Casimir bounds for Cu₈ as a singly bridged double cubane

All 8 sites are Cu²⁺ (s = 1/2). H = Σ J Sᵢ·Sⱼ over 13 bonds (model values, cm⁻¹):
J = 100 on 1–2, 1–3, 1–4, 2–3, 2–4, 3–4, 5–6, 5–7, 5–8, 6–7, 6–8, 7–8
J = 40 on 4–5
Bound E₀, the lowest of its 256 energies, by splitting H into solvable pieces.

Bounds are rounded outwards (lower ones down, upper ones up). Gaps, the slack and its shares come from the printed numbers.

If H is a sum of pieces, E₀ is at least the sum of their lowest eigenvalues. S(A) sums the spins on the sites A, so S(A)² = Σ s(s+1) + 2Σ Sᵢ·Sⱼ. Two such spins of sizes a and b, coupled to c (written a ⊗ b → c), have S(A)·S(B) = [c(c+1) − a(a+1) − b(b+1)]/2. Images are under the 72 symmetries generated by (2 3), (7 8), (6 7), (1 2) and (1 6)(2 7)(3 8)(4 5).

Minimizing each bond, E₀ ≥ −12×100×(1/2)×(1/2 + 1) − 40×(1/2)×(1/2 + 1) = −930. That would need S₄·S(1,2,3,5) = −4×0.75 = −3, below its minimum −1.5.

A star is a site with some of its neighbours. A linear program shares the couplings among stars:
  20 S₄·S(1,2,3,5) ≥ −20×(1/2)×(2 + 1) = −30; likewise S₅·S(4,6,7,8)
  50 S₁·S(2,3,4) ≥ −50×(1/2)×(3/2 + 1) = −62.5; likewise S₂·S(1,3,4), S₃·S(1,2,4), S₆·S(5,7,8), S₇·S(5,6,8) and S₈·S(5,6,7)
  30 S₄·S(1,2,3) ≥ −30×(1/2)×(3/2 + 1) = −37.5; likewise S₅·S(6,7,8)
Pairs in several pieces get their full J: 2×50 = 100 on 1–2; 50 + 30 + 20 = 100 on 1–4; 2×20 = 40 on 4–5 (and pairs equivalent by symmetry). So E₀ ≥ −2×30 − 6×62.5 − 2×37.5 = −510. No weights do better: ⟨Sᵢ·Sⱼ⟩ = −5/12 on 1–2, 1–3, 1–4, 2–3, 2–4, 3–4, 5–6, 5–7, 5–8, 6–7, 6–8, 7–8; −0.25 on 4–5 obeys all such inequalities at this energy. But it makes S(1,2,3,4)² = 3 + 2×(−6×5/12) = −2, below its minimum 0.

Adding triangles and tetrahedra:
  50 S(1,2,3,4)² ≥ 0; likewise S(5,6,7,8)²
  40 S₄·S₅ ≥ −40×(1/2)×(1/2 + 1) = −30
Subtract the squares' s(s+1) terms, 400×0.75 = 300. So E₀ ≥ −30 − 300 = −330. Bicliques such as S(1,2)·S(3,4) gain nothing.

S(A)², S(B)² and S(A)·S(B) commute, so mixed pieces are solvable too, bonded or not:
  20 S₄·S(1,2,3,5) + 5 S(1,2,3,5)² is least at 1/2 ⊗ 1 → 1/2: 20×(−1) + 5×2 = −10 [2 images]
  40 S(1,2,3,4)² ≥ 0; likewise S(5,6,7,8)²
  −10 S₄·S(6,7,8) + 5 S(6,7,8)² is least at 1/2 ⊗ 1/2 → 1: −10×0.25 + 5×0.75 = 1.25 [2 images]
Pairs in several pieces get their full J: 80 + 2×10 = 100 on 1–2; 80 + 20 = 100 on 1–4; 10 − 10 = 0 on 1–5; 2×20 = 40 on 4–5 (and pairs equivalent by symmetry). Subtract the squares' s(s+1) terms, 390×0.75 = 292.5. So E₀ ≥ −2×10 + 2×1.25 − 292.5 = −310.

Any state's mean energy bounds E₀ from above. A collinear state with 2, 3, 5, 6 down frustrates 1–4, 2–3, 5–6, 7–8 and gives −8×25 − 10 + 4×25 = −110. In a coupled state Sᵢ acts as gᵢS(A) (projection theorem), with g = 1 at first. Joining A to B adds the energy K times the product S(A)·S(B), where K = Σ J gᵢgⱼ over the bonds between them:
  S₇ with S₈, 1/2 ⊗ 1/2 → 0: product (0 − 0.75 − 0.75)/2 = −0.75, K = 100, energy −75.
  S₁ with S₂, 1/2 ⊗ 1/2 → 0: product (0 − 0.75 − 0.75)/2 = −0.75, K = 100, energy −75.
  S₅ with S₆, 1/2 ⊗ 1/2 → 0: product (0 − 0.75 − 0.75)/2 = −0.75, K = 100, energy −75.
  S₃ with S₄, 1/2 ⊗ 1/2 → 0: product (0 − 0.75 − 0.75)/2 = −0.75, K = 100, energy −75.
So E₀ ≤ −4×75 = −300, with S = 0.

method | certified E₀ | relative gap to −301.651
13 bonds | ≥ −930.00 | 208%
+ 46 stars | ≥ −510.00 | 69%
+ 10 triangles and tetrahedra | ≥ −330.00 | 9.4%
+ 6 bicliques | ≥ −330.00 | 9.4%
6 pieces as above | ≥ −310.00 | 2.8%
SDP, ⟨O†O⟩ ≥ 0 for O linear in the spins (5 moments, <0.1 s) | ≥ −330.01 | 9.4%
SDP, O quadratic (19 moments, <0.1 s) | ≥ −301.652 | <0.001%
collinear | ≤ −110.00 | 64%
coupled | ≤ −300.00 | 0.55%
diagonalization (blocks ≤ 28, <0.1 s) | −301.652 to −301.651 | 0

Uncertified ⟨Sᵢ·Sⱼ⟩, averaged over images, in one of the degenerate ground states (coupled state in brackets): −0.250 (−0.250) on 1–2, −0.247 (−0.250) on 1–4, −0.086 (0.000) on 4–5. The last split's slack, −301.651 + 310 = 8.349, divides among its pieces by how far their means in that state (from unrounded correlations) exceed their minima:
piece | mean | minimum | share with images
20 S₄·S(1,2,3,5) + 5 S(1,2,3,5)² | −8.27 | −10 | 41%
−10 S₄·S(6,7,8) + 5 S(6,7,8)² | 2.98 | 1.25 | 41%
40 S(1,2,3,4)² | 0.72 | 0 | 17%
Rounding makes the shares total 99%.

Diagonalization finds S = 0 for the ground state. It puts other total spins, led by 1, above −213.86, so at least 87.791 cm⁻¹ higher.